Rydberg blockade on a 29-site patch of the maple-leaf lattice, at detuning Δ = 6

29 atoms sit on a triangular grid of spacing 1 (dots are empty):
   .   .   .   1   .   .   2   3
 .   .   4   .   5   6   7   8
   .   9  10  11  12  13  14   .
15  16  17  18  19   .  20  21
   .  22   .  23  24  25  26  27
 .   .   .   .  28  29   .   .
A radius of 1.9 blockades 98 pairs. No such pair may be doubly excited. In units of half the Rabi frequency, H = −Σ σˣᵢ − Δk on the allowed configurations, where k counts excited atoms and Δ = 6. Bound the lowest energy E₀.

Bounds, including those on Hψ/ψ, ⟨k⟩ and the cliques' levels, are rounded outwards (lower ones down, upper ones up) unless marked ≈. Widths come from the printed bounds.

Keeping the blockade only inside the cliques {1}, {2,7,8,14}, {3}, {4,9,10,17}, {5,6,12,13}, {11,18,19,23}, {15,16,22}, {20,21,26,27}, {24,25,28,29} enlarges the space, which can only lower the energy. Each clique is then a superatom whose drive grows as √size, with lowest level −(6 + √(36 + 4×4))/2 > −6.606, −(6 + √(36 + 4×3))/2 > −6.465 and −(6 + √(36 + 4×1))/2 > −6.163, so E₀ ≥ −6×6.606 − 6.465 − 2×6.163 = −58.427.

Off-diagonal elements are ≤ 0, so E₀ ≥ min Hψ/ψ for any ψ > 0 (Barta). The N(k) configurations with k excitations leave at most F(k) atoms free to be excited. Take ψ = 2ᵏ. Then Hψ/ψ (last column) is lowest for an excited set that leaves the most free:
k | N | such a set | its free atoms | F | −k/2 − 6k − 2F ≥
0 | 1 | {} | {1…29} | 29 | −58
1 | 29 | {3} | {1,4,5,6,9…29} | 25 | −56.5
2 | 308 | {3,15} | {1,4,5,6,10…14,17…21,23…29} | 21 | −55
3 | 1527 | {3,14,27} | {1,4,5,9,10,11,12,15…19,22,23,24,25,28,29} | 18 | −55.5
4 | 3753 | {1,3,14,27} | {9,10,12,15…19,22,23,24,25,28,29} | 14 | −54
5 | 4482 | {1,3,12,14,27} | {9,10,15,16,17,22,23,25,28,29} | 10 | −52.5
6 | 2385 | {1,3,12,14,25,27} | {9,10,15,16,17,22,23} | 7 | −53
7 | 513 | {1,3,12,14,23,25,27} | {9,10,15,16,22} | 5 | −55.5
8 | 43 | {1,3,10,12,14,23,25,27} | {15,22} | 2 | −56
9 | 2 | {1,3,10,12,14,15,23,25,27} | {} | 0 | −58.5
So this ψ gives E₀ ≥ −58.50. From above, ψ = 15ᵏ weights the rows by N×225ᵏ, mostly k = 8 (8.7%) and k = 9 (90.8%). The unrounded weights give ⟨k⟩ ≥ 8.903, so E₀ ≤ −(6 + 2/15)⟨k⟩ ≤ −54.60.

Now let ψ be any function of k. Barta gives E₀ ≥ −57.08 if every ratio r(k) = ψ(k+1)/ψ(k) has F(k)r(k) ≤ 57.08 − 6k − k/r(k−1). Rounding each down:
  r(0) = 57.08/29 → 1.968
  r(1) = (57.08 − 6 − 1/1.968)/25 → 2.022
  r(2) = (57.08 − 12 − 2/2.022)/21 → 2.099
  r(3) = (57.08 − 18 − 3/2.099)/18 → 2.091
  r(4) = (57.08 − 24 − 4/2.091)/14 → 2.226
  r(5) = (57.08 − 30 − 5/2.226)/10 → 2.483
  r(6) = (57.08 − 36 − 6/2.483)/7 → 2.666
  r(7) = (57.08 − 42 − 7/2.666)/5 → 2.49
  r(8) = (57.08 − 48 − 8/2.49)/2 → 2.933
and finally 57.08 − 54 − 9/2.933 ≈ 0.011 ≥ 0. This is a tridiagonal eigenproblem with squared off-diagonals (k+1)F(k) = 29, 50, 63, 72, 70, 60, 49, 40, 18. Rayleigh's upper bound replaces F(k) by its mean (k+1)N(k+1)/N(k), giving 29, 2²×308/29 ≈ 42.5, 3²×1527/308 ≈ 44.6, 4²×3753/1527 ≈ 39.3, 5²×4482/3753 ≈ 29.9, 6²×2385/4482 ≈ 19.2, 7²×513/2385 ≈ 10.5, 8²×43/513 ≈ 5.36, 9²×2/43 ≈ 3.77.

Barta's and Rayleigh's bounds, each optimized separately, with parameters counted after symmetry and widths relative to the 1.61583 that driving provably gains below −54:
  ψ(k), from the two tridiagonal eigenvalues (9 parameters): [−57.0725, −54.6111], 152%
  a factor per excited atom (29 parameters, 0.8 s): [−55.8815, −55.6158], 16%
  × a function of k (37 parameters, 0.5 s): [−55.6391, −55.6158], 1.4%
  × a factor per free atom (63 parameters, 22 s): [−55.61611, −55.61583], 0.017%
  eigenvector (all 13,043 configurations): [−55.61584, −55.61583]

With 63 parameters, the ψ found by minimizing ⟨H⟩ has min Hψ/ψ ≈ −68.91, while Barta's best ψ has ⟨H⟩ ≈ −55.615810.

Eigenvectors also give E₀ ≥ −53.4318 at Δ = 5.75 and −57.8048 at 6.25. By concavity in Δ, the ground state's ⟨k⟩ lies between 4(55.61583 − 53.4318) = 8.73612 and 4(57.8048 − 55.61583) = 8.75588. So a measurement finds one of the 2 maximum independent sets with probability ≥ ⟨k⟩ − 8 ≥ 0.73612 (numerically 0.77).